Where Temple's bound loses for ¹A₁′, ³E′ and ¹E′ in LiH₃⁴⁺ (centred triangle, R = 1.5 bohr)

Two electrons move in the continuum around fixed nuclei: H(1), H(2) and H(3) form an equilateral triangle, at a distance R from Li at its centre, where R = 1.5. In atomic units Ĥ = h₁ + h₂ + 1/r₁₂, with h = −∇²/2 − 3/r_Li − 1/r_H(1) − 1/r_H(2) − 1/r_H(3). Energies omit the nuclear repulsion, 3·3/1.5 + 3·1/2.598 ≈ 7.155. The point group is D3h, with Li at (0, 0, 0), H(1) at (1.50, 0, 0), H(2) at (−0.75, 1.30, 0) and H(3) at (−0.75, −1.30, 0). In each of the sectors ¹A₁′ (totally symmetric), ³E′ (transforming like x) and ¹E′, the levels are E₀ ≤ E₁ ≤ …, with each multiplet counted once. How is a trial function's residual spread over kinetic energy, and what does weighting it gain?

Bounds are rounded outwards (lower ones and ρ down, upper ones up), and gaps and percentages come from the printed numbers. Gaps, w and w·m are rounded up, and shares of ‖r‖² down.

Certified lower bounds on the levels of h include −6.503 (1a₁′), −3.148 (1e′), −2.924 (2a₁′), −1.968 (2e′), −1.762 (3a₁′) and −1.587 (3e′). Their sums bound the levels of Ĥ, as the repulsion is positive. Bazley's projection, 1/r₁₂ ≥ (Q r₁₂ Q)⁻¹ with Q spanned by the pairs of 37 orbitals, restores part of it:

sector | some low configurations without repulsion | Bazley's E₀ ≥ | Bazley's E₁ ≥
¹A₁′ | (1a₁′)² −13.006, 1a₁′ 2a₁′ −9.427, 1a₁′ 3a₁′ −8.265 | −11.419 | −8.655
³E′ | 1a₁′ 1e′ −9.651, 1a₁′ 2e′ −8.471, 1a₁′ 3e′ −8.090 | −8.935 | −7.934
¹E′ | 1a₁′ 1e′ −9.651, 1a₁′ 2e′ −8.471, 1a₁′ 3e′ −8.090 | −8.863 | −7.926

For a normalized ψ of K symmetrized correlated Gaussians, λ = ⟨Ĥ⟩ is an upper bound and r = (Ĥ − λ)ψ is the residual. If λ < ρ ≤ E₁, then (Ĥ − E₀)(Ĥ − ρ) ≥ 0, which gives Temple's E₀ ≥ λ − ‖r‖²/(ρ − λ). Even with half its kinetic energy, h is certified to stay above −12. So with T the electrons' kinetic energy and any s > 0, Ĥ + c ≥ (T + s)/2 for c = 24 + s/2. Dividing the product by Ĥ + c discounts the residual's short wavelengths, and gives the weighted bound E₀ ≥ λ − μ(ρ + c)/(ρ − λ) for a certified μ ≥ 2⟨r|(T + s)⁻¹|r⟩. Both norms are rounded up far enough to cover the rounding of λ.

Both norms come from m(t) = ⟨r|exp(−tT)|r⟩, in which kinetic energies above about 1/t are damped: ‖r‖² = m(0), and μ must be at least 2∫exp(−st)m(t)dt over t > 0. That integrand is convex, so trapezoids overestimate it, and any μ ≥ Σ w·m will do. The weight w is exp(−st) times the lengths of the intervals beside t, with 2/s for the unbounded one. Each sector's first table has m for several bases, and that sum for the largest, all rounded up. Its second compares some smaller bases' gaps with their error, estimated by the height δ of their λ above the best one.

¹A₁′ has ρ = −8.655, s = 5 and c = 26.5:

t | m, K = 8 | m, K = 32 | m, K = 128 | w | w·m
0 | 13.0 | 2.59 | 0.352 | 2.00×10⁻⁷ | 7.04×10⁻⁸
2×10⁻⁷ | not computed | not computed | 0.0562 | 1.00×10⁻⁶ | 5.62×10⁻⁸
1×10⁻⁶ | not computed | not computed | 0.0109 | 4.80×10⁻⁶ | 5.24×10⁻⁸
5×10⁻⁶ | not computed | 0.802 | 0.00259 | 1.90×10⁻⁵ | 4.93×10⁻⁸
2×10⁻⁵ | not computed | 0.270 | 0.000955 | 9.50×10⁻⁵ | 9.08×10⁻⁸
0.0001 | 5.16 | 0.0750 | 0.000310 | 0.000480 | 1.49×10⁻⁷
0.0005 | 1.84 | 0.0222 | 9.54×10⁻⁵ | 0.00190 | 1.82×10⁻⁷
0.002 | 0.684 | 0.00671 | 3.16×10⁻⁵ | 0.00941 | 2.98×10⁻⁷
0.01 | 0.148 | 0.00117 | 7.50×10⁻⁶ | 0.0457 | 3.43×10⁻⁷
0.05 | 0.0226 | 0.000216 | 1.16×10⁻⁶ | 0.148 | 1.72×10⁻⁷
0.2 | 0.00396 | 3.39×10⁻⁵ | 1.43×10⁻⁷ | 0.203 | 2.91×10⁻⁸

The sum is at most 1.50×10⁻⁶. With μ = 1.50×10⁻⁶ and λ = −11.2853334 the gap is 1.50×10⁻⁶·17.845/2.6303334 ≤ 0.0000102, against Temple's 0.352/2.6303334 ≤ 0.134. So E₀ ∈ [−11.2853436, −11.2853334].

K | λ | δ | ‖r‖² | μ | Temple gap/δ | weighted gap/δ
2 | −11.091 | 0.194 | 35.9 | 0.397 | 76 | 15
4 | −11.236 | 0.0493 | 23.0 | 0.110 | 181 | 15
8 | −11.275 | 0.0103 | 13.0 | 0.0247 | 482 | 16
16 | −11.2838 | 0.00153 | 6.12 | 0.00370 | 1522 | 16
32 | −11.28522 | 0.000113 | 2.59 | 0.000289 | 8714 | 17

³E′ has ρ = −7.934, s = 5 and c = 26.5:

t | m, K = 8 | m, K = 32 | m, K = 128 | w | w·m
0 | 7.15 | 2.29 | 0.357 | 5.00×10⁻⁶ | 1.79×10⁻⁶
5×10⁻⁶ | not computed | not computed | 0.0163 | 2.00×10⁻⁵ | 3.26×10⁻⁷
2×10⁻⁵ | not computed | 0.521 | 0.00592 | 9.50×10⁻⁵ | 5.63×10⁻⁷
0.0001 | not computed | 0.218 | 0.00185 | 0.000480 | 8.88×10⁻⁷
0.0005 | 0.973 | 0.0901 | 0.000688 | 0.00190 | 1.31×10⁻⁶
0.002 | 0.583 | 0.0271 | 0.000284 | 0.00941 | 2.68×10⁻⁶
0.01 | 0.286 | 0.00622 | 8.87×10⁻⁵ | 0.0457 | 4.06×10⁻⁶
0.05 | 0.0633 | 0.00132 | 1.70×10⁻⁵ | 0.148 | 2.52×10⁻⁶
0.2 | 0.00922 | 0.000212 | 2.19×10⁻⁶ | 0.203 | 4.45×10⁻⁷

The sum is at most 1.46×10⁻⁵. With μ = 1.46×10⁻⁵ and λ = −8.921194 the gap is 1.46×10⁻⁵·18.566/0.987194 ≤ 0.000275, against Temple's 0.357/0.987194 ≤ 0.362. So E₀ ∈ [−8.921469, −8.921194].

K | λ | δ | ‖r‖² | μ | Temple gap/δ | weighted gap/δ
1 | −8.177 | 0.744 | 22.9 | 1.06 | 127 | 109
2 | −8.708 | 0.213 | 23.0 | 0.349 | 140 | 39
4 | −8.843 | 0.0782 | 16.2 | 0.110 | 228 | 29
8 | −8.899 | 0.0222 | 7.15 | 0.0353 | 334 | 31

¹E′ has ρ = −7.926, s = 5 and c = 26.5:

t | m, K = 8 | m, K = 32 | m, K = 128 | w | w·m
0 | 10.7 | 2.61 | 0.437 | 5.00×10⁻⁶ | 2.19×10⁻⁶
5×10⁻⁶ | not computed | not computed | 0.0182 | 2.00×10⁻⁵ | 3.64×10⁻⁷
2×10⁻⁵ | not computed | 0.643 | 0.00798 | 9.50×10⁻⁵ | 7.59×10⁻⁷
0.0001 | not computed | 0.234 | 0.00292 | 0.000480 | 1.41×10⁻⁶
0.0005 | 2.20 | 0.0957 | 0.000960 | 0.00190 | 1.83×10⁻⁶
0.002 | 0.715 | 0.0339 | 0.000374 | 0.00941 | 3.52×10⁻⁶
0.01 | 0.254 | 0.00968 | 0.000106 | 0.0457 | 4.85×10⁻⁶
0.05 | 0.0569 | 0.00196 | 2.23×10⁻⁵ | 0.148 | 3.31×10⁻⁶
0.2 | 0.0105 | 0.000290 | 3.15×10⁻⁶ | 0.203 | 6.40×10⁻⁷

The sum is at most 1.89×10⁻⁵. With μ = 1.89×10⁻⁵ and λ = −8.833198 the gap is 1.89×10⁻⁵·18.574/0.907198 ≤ 0.000387, against Temple's 0.437/0.907198 ≤ 0.482. So E₀ ∈ [−8.833585, −8.833198].

K | λ | δ | ‖r‖² | μ | Temple gap/δ | weighted gap/δ
1 | −8.080 | 0.753 | 24.5 | 1.10 | 211 | 176
2 | −8.618 | 0.215 | 24.0 | 0.355 | 161 | 44
4 | −8.762 | 0.0712 | 16.8 | 0.111 | 282 | 35
8 | −8.813 | 0.0202 | 10.7 | 0.0386 | 597 | 40

At most 2.72 m(t) of ‖r‖² can lie at kinetic energies T < 1/t, so the rest lies higher. That share is shown for the largest basis, using a lower bound on its ‖r‖². The table also gives the factors by which the error and the two norms fall as K grows, and the enclosure's width relative to the ionization energy (the ion's ground energy, from a separate trial function, less this level's upper bound: −6.502 + 11.285 = 4.783 for ¹A₁′, −6.502 + 8.921 = 2.419 for ³E′, −6.502 + 8.833 = 2.331 for ¹E′).

sector | share of ‖r‖² | K | δ falls by | μ by | ‖r‖² by | width | seconds for the largest basis
¹A₁′ | 1 − 2.72·0.0109/0.350 ≥ 91% at T > 1000000 | 8 → 32 | 91 | 85 | 5.0 | 0.00021% | 72
³E′ | 1 − 2.72·0.0163/0.356 ≥ 87% at T > 200000 | 2 → 8 | 9.6 | 9.9 | 3.2 | 0.011% | 71
¹E′ | 1 − 2.72·0.0182/0.435 ≥ 88% at T > 200000 | 2 → 8 | 11 | 9.2 | 2.2 | 0.017% | 68